Raising a lower bound with many small moment matrices: two C–C π bonds of propargyl alcohol

Propargyl alcohol (C₃H₄O, SMILES C#CCO, with its heavy atoms numbered from the left). Bond lengths in Å: C1–C2 1.20. We keep 4 electrons in 4 localized RHF/6-31G orbitals, and freeze the other 26. Filled in the mean field: 1 = π(C1–C2), 2 = π′(C1–C2). Empty: 3 = π*(C1–C2), 4 = π*′(C1–C2).

Let a_p and b_p remove an up and a down electron from orbital p, and E_pq = a_p†a_q + b_p†b_q. Then H = Σ h_pq E_pq + ½ Σ (pq|rs) (E_pq E_rs − δ_qr E_ps) is defined by these rounded integrals, with h_pq = h_qp and (pq|rs) = (qp|rs) = (rs|pq). Any others are set to zero. That can drop small repulsion integrals, apart from their mean field, which we add to h. With that and the rounding, this H is only a model of the active space. Energies are in millihartree.
h11 = −1750, h22 = −1747, h33 = −1401, h44 = −1388, h13 = 8, h24 = 13, h34 = −1
(11|11) = 474, (11|22) = 437, (11|33) = 486, (11|44) = 449, (22|22) = 478, (22|33) = 451, (22|44) = 486, (33|33) = 521, (33|44) = 479, (44|44) = 520
(12|12) = 20, (13|13) = 139, (14|14) = 14, (23|23) = 14, (24|24) = 139, (34|34) = 21
(11|13) = −8, (11|24) = −6, (33|13) = −2, (33|24) = −2, (44|13) = −9, (44|24) = −11
(12|34) = 18, (13|24) = 111, (14|23) = 14

E₀ is the lowest energy of this finite-basis H for N↑ = 2 up and N↓ = 2 down electrons. Write u_p = a_p†a_p and d_p = b_p†b_p for the occupations. ⟨H⟩ is linear in the moments, the expectation values of normal-ordered products, which make up the reduced density matrices (RDMs). As H is real, we can take the state to be real, so that a product and its adjoint have the same moment. We also average every state over exchanging up and down, so that ⟨d1⟩ = ⟨u1⟩ and so on. Minimizing ⟨H⟩ over all values of the moments that meet a chosen set of necessary conditions is a semidefinite program, and gives a lower bound (the variational 2-RDM method, or bootstrap).

The N-representability conditions that we impose are:
- Sum rules: ⟨(N↑ − 2)X⟩ = ⟨(N↓ − 2)X⟩ = 0, where X is 1, a_p†a_q or b_p†b_q.
- Box bounds: a product of occupations has a moment between 0 and 1, and any other moment is within ±0.5.
- ⟨A†A⟩ ≥ 0 for each single operator A that is a product of one or two creators or annihilators.
- The square O†O has ⟨O†O⟩ ≥ 0 for every real combination O of the operators in a chosen basis, so that their moment matrix ⟨A†B⟩ is positive semidefinite. It has a block for each way of changing N↑ and N↓, up to exchanging them: a†a (with b†b and 1), a†b, aa, ba, a†a†, a†b†, a and a†. Complete blocks give the P (pair), Q (hole pair) and G (particle–hole) conditions.

This H is small enough to diagonalize, so we do that first. To make a trial state, we take the main kets of the exact lowest state, and optimize and round their amplitudes. This trial state, which we don't normalize, gives an upper bound. In its kets, pq creates the singlet pair a_p†b_q† + a_q†b_p†, and pp creates a_p†b_p†.
ψ = 50|11 22⟩ − 7|11 44⟩ − 7|22 33⟩ − 3|13 24⟩ + 2|33 44⟩ + |12 34⟩
Its energy is U ≈ −4401.090, and its correlation energy, counted from its first ket, is 67. The orbitals hold 1.94, 1.94, 0.06 and 0.06 electrons. By the gap we mean U minus the lower bound, and by a gain or loss a rise or fall of the lower bound. We also solve with complete blocks beforehand, and use that bound and E₀ to judge our progress and decide when to stop.

We start with these operators in the basis:
Complete blocks: aa, ba
The bound is then −4610.8.

Small matrices are cheaper than large ones, so instead of enlarging that basis we now choose small sets of operators of one type, and require each set's own moment matrix to be positive semidefinite. Sets may overlap. A step can start a new set, extend one, or merge two, and its cost is the number of new entries below the diagonal. At each step we look for moves that would rule out the current minimizer, and shortlist them by cheap estimates that use ψ. We try each candidate by solving again, and keep the one that gains most for its cost. Those that we show or work through are picked afterwards: the best of each sort of move, and a random sample of the others. Choices are made before rounding, and ties or very near ties are broken arbitrarily. Gains, losses and computed bounds follow from the rounded gaps, so a very small gain or loss shows as zero. Moments, matrix entries, weights and other diagnostics are each rounded from unrounded values, so they can disagree in the last digits, or show as zero when small. Numbers are computed in floating point unless they are called proved. Proved bounds are rounded outwards, and the windows between them come from the printed numbers, as do percentages. By the minimizer we mean the optimal moments, taken near their analytic centre if they aren't unique.

Steps 1 to 6, showing only what we keep:
step | gap | choice | cost | gain
1 | 209.7 | start {a2†a1, b2†b1} | 1 | 12.7
2 | 197.0 | start {a1†b2, a2†b1} | 1 | 12.5
3 | 184.5 | start {a2†a4, a3†a1, b1†b3} | 3 | 23.3
4 | 161.2 | add b2†b4 to {a2†a4, a3†a1, b1†b3} | 3 | 52.3
5 | 108.9 | add b4†b2 to {a2†a4, a3†a1, b1†b3, b2†b4} | 4 | 50.6
6 | 58.3 | add a4†a2 to {a2†a4, a3†a1, b1†b3, b2†b4, b4†b2} | 5 | 26.7

Step 7. The gap is 31.6. We try 23 candidates, and show 8.
The minimizer has ⟨u1⟩ = 0.937 (0.970 in ψ), ⟨a1†b2†b1a2⟩ = −0.025 (0.003 in ψ; coefficient 40 in ⟨H⟩, counting every term with this moment), ⟨u3⟩ = 0.063, ⟨u1u2⟩ = 0.912, ⟨u3u4⟩ = 0.020, ⟨a1†a4†a3a2⟩ = −0.030 and ⟨a1†b4†b3a2⟩ = −0.018. For O = a2†a1 + 0.9 b2†b1 + 0.7 a4†a3,
⟨O†O⟩ = 1.81[⟨u1⟩ − ⟨u1u2⟩] + 0.49[⟨u3⟩ − ⟨u3u4⟩] + 1.8⟨a1†b2†b1a2⟩ + 1.4⟨a1†a4†a3a2⟩ + 1.26⟨a1†b4†b3a2⟩ = 0.045 + 0.021 − 0.045 − 0.042 − 0.023 = −0.044, against 0.026 in ψ.
candidate | a violated O | ⟨O†O⟩ | in ψ | cost | gain
add a4†a3 to {a2†a1, b2†b1} | a2†a1 + 0.9 b2†b1 + 0.7 a4†a3 | −0.044 | 0.026 | 2 | 0.9
add b3†b1 to {a2†a4, a3†a1, a4†a2, b1†b3, b2†b4, b4†b2} | a2†a4 + b2†b4 + 0.3 a3†a1 + 0.3 b3†b1 | −0.061 | 0.088 | 6 | 10.9
start {a1†a2, b1†b4} | b1†b4 − 0.9 a1†a2 | −0.11 | 0.025 | 1 | 0.3
start {a2†a1, b2†b3} | a2†a1 − b2†b3 | −0.13 | 0.030 | 1 | 0.4
start {a1†b1, a1†b3} | a1†b3 + 0.7 a1†b1 | −0.060 | 0.025 | 1 | 0.8
start {a1†b1†, a1†b3†} | a1†b1† − 0.7 a1†b3† | −0.066 | 0.025 | 1 | 0.9
start {a1†b2†, a2†b3†} | a2†b3† − 0.8 a1†b2† | −0.11 | 0.027 | 1 | 0.5
start {a2†b3†, a3†b2†} | a2†b3† + a3†b2† | −0.034 | 0.040 | 1 | 0.7
We add b3†b1 to {a2†a4, a3†a1, a4†a2, b1†b3, b2†b4, b4†b2}.

The dual solution is a certificate: it writes ⟨H⟩ as the bound plus nonnegative terms, such as weighted squares. A term's slack is its value in ψ, so the slacks add up to the gap and show where the bound, or ψ, falls short. In a tight certificate, an operator's square can therefore have a large weight only if the operator nearly annihilates ψ. A certificate's split into squares isn't unique, so squares that we quote in different places can come from different splits.

Step 8. The gap is 20.66. We try 23 candidates, and show 6.
Slack in each block or other part of the certificate, leaving out any that rounds to zero: single operators 0.2, a†a 4.5, a†b 1.4, aa 0.7, ba 13.9.
Terms with most slack, taking at most one from each block: the square of b3a1 + b1a3 + 0.14 b4a2 + 0.14 b2a4 + … with weight 123 has 5; the square of b1†b3 + 0.94 a2†a4 + 0.69 b2†b4 + 0.31 a3†a1 + … with weight 300 has 3.5; the square of a1†b2 − 0.27 a2†b1 with weight 59 has 1.4.
The off-diagonal moments that lower the minimizer's energy most, relative to ψ, are ⟨a1†b2†b4a3⟩ = −0.113 (−0.078 in ψ; coefficient 444 in ⟨H⟩), ⟨a1†a2†a4a3⟩ = −0.081 (−0.059 in ψ; coefficient 388 in ⟨H⟩) and ⟨a1†b3†b1a3⟩ = −0.015 (0.009 in ψ; coefficient 278 in ⟨H⟩).
The minimizer has ⟨u2d2⟩ = 0.916 (0.96 in ψ), ⟨u2⟩ = 0.958, ⟨u4⟩ = 0.04, ⟨u4d4⟩ = 0.03 and ⟨a2†b2†b4a4⟩ = −0.150. For O = a2†b2† + 0.2 a4†b4†,
⟨O†O⟩ = [1 − 2⟨u2⟩ + ⟨u2d2⟩] + 0.04[1 − 2⟨u4⟩ + ⟨u4d4⟩] + 0.4⟨a2†b2†b4a4⟩ = 0.000 + 0.038 − 0.060 = −0.022, against 0.0035 in ψ.
candidate | a violated O | ⟨O†O⟩ | in ψ | cost | gain
add a4†a3 to {a2†a1, b2†b1} | a2†a1 + 0.9 a4†a3 + 0.9 b2†b1 | −0.071 | 0.024 | 2 | 1.71
start {a1†a4, b1†b4} | a1†a4 + b1†b4 | −0.032 | 0.0060 | 1 | 1.29
start {a2†a1, b2†b3} | b2†b3 − 0.9 a2†a1 | −0.13 | 0.025 | 1 | 0.44
start {a1†b1†, a3†b1†} | a1†b1† − 0.9 a3†b1† | −0.11 | 0.028 | 1 | 0.87
start {a1†b4†, a2†b1†} | a1†b4† − 0.9 a2†b1† | −0.15 | 0.029 | 1 | 0.35
start {a2†b2†, a4†b4†} | a2†b2† + 0.2 a4†b4† | −0.022 | 0.0035 | 1 | 0.83
We start {a1†a4, b1†b4}.

Step 9. The gap is 19.37. We try 21 candidates, and show 8.
candidate | a violated O | ⟨O†O⟩ | in ψ | cost | gain
add a2†a3 to {a2†a1, b2†b1} | a2†a3 − 0.9 b2†b1 | −0.17 | 0.025 | 2 | 0.63
add a4†a3 to {a2†a1, b2†b1} | a2†a1 + 0.9 a4†a3 + 0.9 b2†b1 | −0.062 | 0.024 | 2 | 1.30
add b2†b3 to {a2†a1, b2†b1} | b2†b3 − 0.9 a2†a1 | −0.17 | 0.025 | 2 | 0.63
start {a1†a2, b1†b4} | b1†b4 − 0.9 a1†a2 | −0.22 | 0.025 | 1 | 0.23
start {a1†b1, a2†b4} | a1†b1 + a2†b4 | −0.22 | 0.030 | 1 | 0.17
start {a2†b1, a2†b3} | a2†b1 − 0.9 a2†b3 | −0.089 | 0.028 | 1 | 0.77
start {a1†b1†, a1†b3†} | a1†b1† − 0.9 a1†b3† | −0.10 | 0.028 | 1 | 0.95
start {a2†b2†, a4†b4†} | a2†b2† + 0.2 a4†b4† | −0.021 | 0.0035 | 1 | 0.88
We start {a1†b1†, a1†b3†}.

Step 10. The gap is 18.42. We try 18 candidates, and show 4.
The minimizer has ⟨a1†b2†b1a2⟩ = −0.033 (0.00 in ψ; coefficient 40 in ⟨H⟩), ⟨u1⟩ = 0.959 (0.970 in ψ), ⟨a1†a4†a3a2⟩ = −0.032 (−0.021 in ψ; coefficient −372 in ⟨H⟩), ⟨u3⟩ = 0.041, ⟨u1u2⟩ = 0.927, ⟨u3u4⟩ = 0.008 and ⟨a1†b4†b3a2⟩ = −0.016. For O = b2†b1 + 0.8 a2†a1 + 0.8 b4†b3,
⟨O†O⟩ = 1.64[⟨u1⟩ − ⟨u1u2⟩] + 0.64[⟨u3⟩ − ⟨u3u4⟩] + 1.6⟨a1†b2†b1a2⟩ + 1.6⟨a1†a4†a3a2⟩ + 1.28⟨a1†b4†b3a2⟩ = 0.052 + 0.021 − 0.053 − 0.051 − 0.020 = −0.051, against 0.021 in ψ.
candidate | a violated O | ⟨O†O⟩ | in ψ | cost | gain
add a4†a3 to {a2†a1, b2†b1} | a2†a1 + 0.8 a4†a3 + 0.8 b2†b1 | −0.050 | 0.021 | 2 | 1.38
add b4†b3 to {a2†a1, b2†b1} | b2†b1 + 0.8 a2†a1 + 0.8 b4†b3 | −0.051 | 0.021 | 2 | 1.38
start {a2†b2†, a2†b4†} | a2†b2† + 0.9 a2†b4† | −0.16 | 0.028 | 1 | 1.24
start {a2†b2†, a2†b4†, a4†b2†} | a2†b2† + 0.6 a2†b4† + 0.6 a4†b2† | −0.21 | 0.033 | 3 | 1.24
We start {a2†b2†, a2†b4†}.

Step 11. The gap is 17.18. We try 26 candidates, and show 7.
The minimizer has ⟨a1†b1†b4a2⟩ = 0.042 (0.00 in ψ; coefficient 0 in ⟨H⟩), ⟨u1d1⟩ = 0.929 (0.960 in ψ), ⟨u1⟩ = 0.960, ⟨u2⟩ = 0.958, ⟨u4⟩ = 0.042 and ⟨u2d4⟩ = 0.014. For O = a1†b1† − 0.9 a4†b2†,
⟨O†O⟩ = [1 − 2⟨u1⟩ + ⟨u1d1⟩] + 0.81[1 − ⟨u2⟩ − ⟨u4⟩ + ⟨u2d4⟩] − 1.8⟨a1†b1†b4a2⟩ = 0.009 + 0.011 − 0.076 = −0.056, against 0.028 in ψ.
candidate | a violated O | ⟨O†O⟩ | in ψ | cost | gain
add the constant to {a2†a4, a3†a1, a4†a2, b1†b3, b2†b4, b3†b1, b4†b2} | a2†a4 + 0.2 b4†b2 + 0.1 b3†b1 + 0.07 a3†a1 + 0.1 | −0.010 | 0.015 | 7 | 0.50
add a1†a3 to {a2†a4, a3†a1, a4†a2, b1†b3, b2†b4, b3†b1, b4†b2} | a1†a3 − 0.9 a2†a4 + 0.9 b1†b3 + 0.2 a4†a2 | −0.045 | 0.017 | 7 | 4.27
start {a2†a3, b2†b3} | a2†a3 + b2†b3 | −0.022 | 0.0060 | 1 | 0.38
start {a1†b1, a2†b1, a2†b2} | a2†b1 − 0.8 a1†b1 + 0.8 a2†b2 | −0.16 | 0.038 | 3 | 0.10
start {a1†b1†, a2†b1†} | a1†b1† + 0.8 a2†b1† | −0.050 | 0.025 | 1 | 0.00
start {a1†b1†, a2†b4†} | a1†b1† − 0.9 a2†b4† | −0.054 | 0.028 | 1 | 0.00
start {a1†b1†, a4†b2†} | a1†b1† − 0.9 a4†b2† | −0.056 | 0.028 | 1 | 0.00
We add a1†a3 to {a2†a4, a3†a1, a4†a2, b1†b3, b2†b4, b3†b1, b4†b2}.

Step 12. The gap is 12.91. We try 18 candidates, and show 7.
Slack by part: single operators 0.2, a†a 3.2, a†b 0.9, aa 0.8, ba 7.1, a†b† 0.7.
Off the diagonal, the energy is lowered most by ⟨a1†b2†b4a3⟩ = −0.103 (−0.078 in ψ; coefficient 444 in ⟨H⟩), ⟨a1†b1†b3a3⟩ = −0.156 (−0.137 in ψ; coefficient 278 in ⟨H⟩) and ⟨a2†b2†b4a4⟩ = −0.156 (−0.137 in ψ; coefficient 278 in ⟨H⟩).
candidate | a violated O | ⟨O†O⟩ | in ψ | cost | gain
add a4†a3 to {a2†a1, b2†b1} | a2†a1 + 0.8 a4†a3 + 0.8 b2†b1 | −0.044 | 0.021 | 2 | 1.19
add a3†b4 to {a1†b2, a2†b1} | a1†b2 + 0.6 a3†b4 | −0.011 | 0.011 | 2 | 0.77
add a3†b1† to {a2†b2†, a2†b4†} | a2†b2† − a3†b1† | −0.16 | 0.029 | 2 | 0.43
start {a1†a2, a3†a4, b1†b2} | a1†a2 + 0.8 a3†a4 + 0.8 b1†b2 | −0.044 | 0.021 | 3 | 1.19
start {a2†a3, b2†b3} | a2†a3 + b2†b3 | −0.026 | 0.0060 | 1 | 0.59
start {a3†b3, a4†b4} | a3†b3 + a4†b4 | −0.021 | 0.014 | 1 | 0.66
start {a1†b3†, a2†b2†} | a1†b3† − a2†b2† | −0.16 | 0.029 | 1 | 0.42
We start {a3†b3, a4†b4}.

Step 13. The gap is 12.25. We try 18 candidates, and show 5.
Terms with most slack: the square of a1†a3 + b1†b3 + 0.97 a2†a4 + 0.97 b2†b4 + … with weight 159 has 1.7; the square of b3a3 + 0.75 b4a2 + 0.75 b2a4 + 0.57 b4a4 + … with weight 32 has 1.5.
candidate | a violated O | ⟨O†O⟩ | in ψ | cost | gain
add a4†a3 to {a2†a1, b2†b1} | a2†a1 + 0.9 b2†b1 + 0.8 a4†a3 | −0.051 | 0.025 | 2 | 1.32
add a3†b4 to {a1†b2, a2†b1} | a1†b2 + 0.6 a3†b4 | −0.012 | 0.011 | 2 | 0.79
start {a2†a3, b1†b2} | a2†a3 − 0.9 b1†b2 | −0.14 | 0.025 | 1 | 0.52
start {a2†a3, b2†b3} | a2†a3 + b2†b3 | −0.034 | 0.0060 | 1 | 0.80
start {a1†b3†, a2†b2†, a3†b1†} | a2†b2† − 0.7 a1†b3† − 0.7 a3†b1† | −0.24 | 0.038 | 3 | 0.56
We start {a2†a3, b2†b3}.

Step 14. The gap is 11.45. We try 26 candidates, and show 9.
The minimizer has ⟨a1†b2†b1a2⟩ = −0.030 (0.003 in ψ; coefficient 40 in ⟨H⟩), ⟨u1⟩ = 0.965, ⟨u3⟩ = 0.035, ⟨u1u2⟩ = 0.935, ⟨u3u4⟩ = 0.007, ⟨a1†a4†a3a2⟩ = −0.029 and ⟨a1†b4†b3a2⟩ = −0.007. For O = a2†a1 + 0.8 a4†a3 + 0.8 b2†b1,
⟨O†O⟩ = 1.64[⟨u1⟩ − ⟨u1u2⟩] + 0.64[⟨u3⟩ − ⟨u3u4⟩] + 1.6⟨a1†a4†a3a2⟩ + 1.6⟨a1†b2†b1a2⟩ + 1.28⟨a1†b4†b3a2⟩ = 0.049 + 0.018 − 0.046 − 0.048 − 0.009 = −0.036, against 0.021 in ψ.
candidate | a violated O | ⟨O†O⟩ | in ψ | cost | gain
merge {a1†a4, b1†b4} and {a2†a3, b2†b3} | b2†b3 + 0.9 a1†a4 + 0.5 a2†a3 | −0.014 | 0.0086 | 4 | 1.23
add a4†a3 to {a2†a1, b2†b1} | a2†a1 + 0.8 a4†a3 + 0.8 b2†b1 | −0.036 | 0.021 | 2 | 1.09
add a1†b1 to {a1†b2, a2†b1} | a1†b2 − 0.9 a1†b1 | −0.29 | 0.030 | 2 | 0.00
add a4†b3 to {a1†b2, a2†b1} | a2†b1 + 0.7 a4†b3 | −0.013 | 0.010 | 2 | 0.94
add a3†b3† to {a1†b1†, a1†b3†} | a1†b1† + 0.1 a3†b3† | −0.013 | 0.0021 | 2 | 0.90
add a3†b1† to {a2†b2†, a2†b4†} | a2†b2† − a3†b1† | −0.16 | 0.029 | 2 | 0.46
start {a1†b1, a1†b2} | a1†b2 − 0.9 a1†b1 | −0.29 | 0.030 | 1 | 0.00
start {a1†b2, a2†b3} | a1†b2 + 0.9 a2†b3 | −0.14 | 0.028 | 1 | 0.49
start {a2†b1, a2†b3} | a2†b1 − 0.8 a2†b3 | −0.030 | 0.027 | 1 | 0.36
We add a4†a3 to {a2†a1, b2†b1}.

Step 15. The gap is 10.36. We try 26 candidates, and show 5.
The minimizer has ⟨a1†b3†b2a2⟩ = 0.09 (0.00 in ψ; coefficient 0 in ⟨H⟩), ⟨u2⟩ = 0.96, ⟨u3⟩ = 0.03, ⟨u1d2⟩ = 0.96 and ⟨u2d3⟩ = 0.02. For O = a1†b2 + 0.9 a2†b3,
⟨O†O⟩ = [⟨u2⟩ − ⟨u1d2⟩] + 0.81[⟨u3⟩ − ⟨u2d3⟩] − 1.8⟨a1†b3†b2a2⟩ = 0.000 + 0.008 − 0.162 = −0.154, against 0.028 in ψ.
candidate | a violated O | ⟨O†O⟩ | in ψ | cost | gain
add a1†a2 to {a2†a3, b2†b3} | b2†b3 − 0.9 a1†a2 | −0.13 | 0.025 | 2 | 0.48
add a4†b3 to {a1†b2, a2†b1} | a2†b1 + 0.6 a4†b3 | −0.012 | 0.011 | 2 | 0.90
start {a1†a2, b2†b3} | b2†b3 − 0.9 a1†a2 | −0.13 | 0.025 | 1 | 0.41
start {a1†b2, a2†b3} | a1†b2 + 0.9 a2†b3 | −0.15 | 0.028 | 1 | 0.47
start {a2†b1, a2†b2} | a2†b1 + a2†b2 | −0.64 | 0.032 | 1 | 0.00
We start {a1†b2, a2†b3}.

Steps 16 to 28, showing only what we keep:
step | gap | choice | cost | gain
16 | 9.89 | add a4†b3 to {a1†b2, a2†b1} | 2 | 0.83
17 | 9.06 | merge {a1†b2, a2†b3} and {a1†b2, a2†b1, a4†b3} | 2 | 0.51
18 | 8.55 | start {a1†a4, b2†b3} | 1 | 0.20
19 | 8.35 | merge {a2†a3, b2†b3} and {a1†a4, b2†b3} | 1 | 0.20
20 | 8.15 | add a2†b2 to {a3†b3, a4†b4} | 2 | 0.30
21 | 7.85 | add b3†b2 to {a1†a4, a2†a3, b2†b3} | 3 | 0.41
22 | 7.44 | start {a1†b1†, a3†b3†} | 1 | 0.08
23 | 7.36 | add a2†b2† to {a1†b1†, a3†b3†} | 2 | 0.16
24 | 7.20 | add a4†b4† to {a1†b1†, a2†b2†, a3†b3†} | 3 | 0.45
25 | 6.75 | add a3†a4 to {a1†a4, b1†b4} | 2 | 0.12
26 | 6.63 | add u4 to {a1†a3, a2†a4, a3†a1, a4†a2, b1†b3, b2†b4, b3†b1, b4†b2} | 8 | 0.35
27 | 6.28 | add a3†a2 to {a1†a4, a2†a3, b2†b3, b3†b2} | 4 | 0.15
28 | 6.13 | add b3†b4 to {a2†a1, a4†a3, b2†b1} | 3 | 0.16

We stop here to keep the program small. We end with 9 sets and 72 entries, for which the bound is −4407.06 and the gap is 5.97:
set | loss if removed
a1†a4, a3†a4, b1†b4 | 0.49
a1†a3, a2†a4, a3†a1, a4†a2, u4, b1†b3, b2†b4, b3†b1, b4†b2 | 177.9
a1†a4, a2†a3, a3†a2, b2†b3, b3†b2 | 2.13
a2†a1, a4†a3, b2†b1, b3†b4 | 18.38
a1†b2, a2†b1, a2†b3, a4†b3 | 0.55
a2†b2, a3†b3, a4†b4 | 0.35
a1†b1†, a1†b3† | 0.00
a2†b2†, a2†b4† | 0.57
a1†b1†, a2†b2†, a3†b3†, a4†b4† | 0.74
Merging all the sets of each type would take 226 entries and leave a gap of 5.56.

Completing every block, which gives all of P, Q and G, would leave a gap of 2.818. Adding the T1 and T2 conditions as well, ⟨O†O + OO†⟩ ≥ 0 for every cubic O, would leave 1.355.

The sum-of-squares certificate for the conditions that we chose, rounded to rational numbers and verified in exact arithmetic, proves E₀ ≥ −4407.07. These are some of its main squares:
weight | operator | slack
266 | a2†a4 + 0.79 b2†b4 + 0.6 a1†a3 + 0.44 b1†b3 + … | 0.9
204 | b1†b3 + 0.56 a1†a3 + 0.19 b2†b4 + 0.17 a3†a1 + … | 0.4
176 | b4a4 + 0.23 b3a3 + 0.17 b2a2 + 0.06 b1a1 + … | 0.3
103 | a4†a3 + 0.89 a2†a1 + 0.2 b2†b1 − 0.19 b3†b4 | 0.8
102 | a1†a3 − 0.23 b2†b4 + 0.14 b3†b1 + 0.07 b4†b2 + … | 0.1
100 | b3a3 + 0.16 b1a1 + 0.07 b3a1 + 0.07 b1a3 + … | 0.1
Since a2†a4 takes an electron from the nearly empty π*′(C1–C2), it nearly annihilates ψ, and its square averages to only 0.029 there.
To see why b1†b3 and a3†a1 go together, note that b1†b3|22 33⟩ = a3†a1|11 22⟩. These kets have amplitudes −7 and 50 in ψ, so they cancel in b1†b3 + 0.14 a3†a1. Its square averages to 0.010 in ψ, against 0.029 for b1†b3 alone.
Note that b4a4|11 44⟩ = b2a2|11 22⟩. These kets have amplitudes −7 and 50 in ψ, so they cancel in b4a4 + 0.14 b2a2. Its square averages to 0.00039 in ψ, against 0.020 for b4a4 alone.

With the trial state, we have proved −4407.07 ≤ E₀ ≤ −4401.09, a window of 5.98, or 8.9% of ψ's correlation energy. Our earlier diagonalization gave E₀ ≈ −4401.85, so the lower bound is off by 5.22 and the upper by 0.76.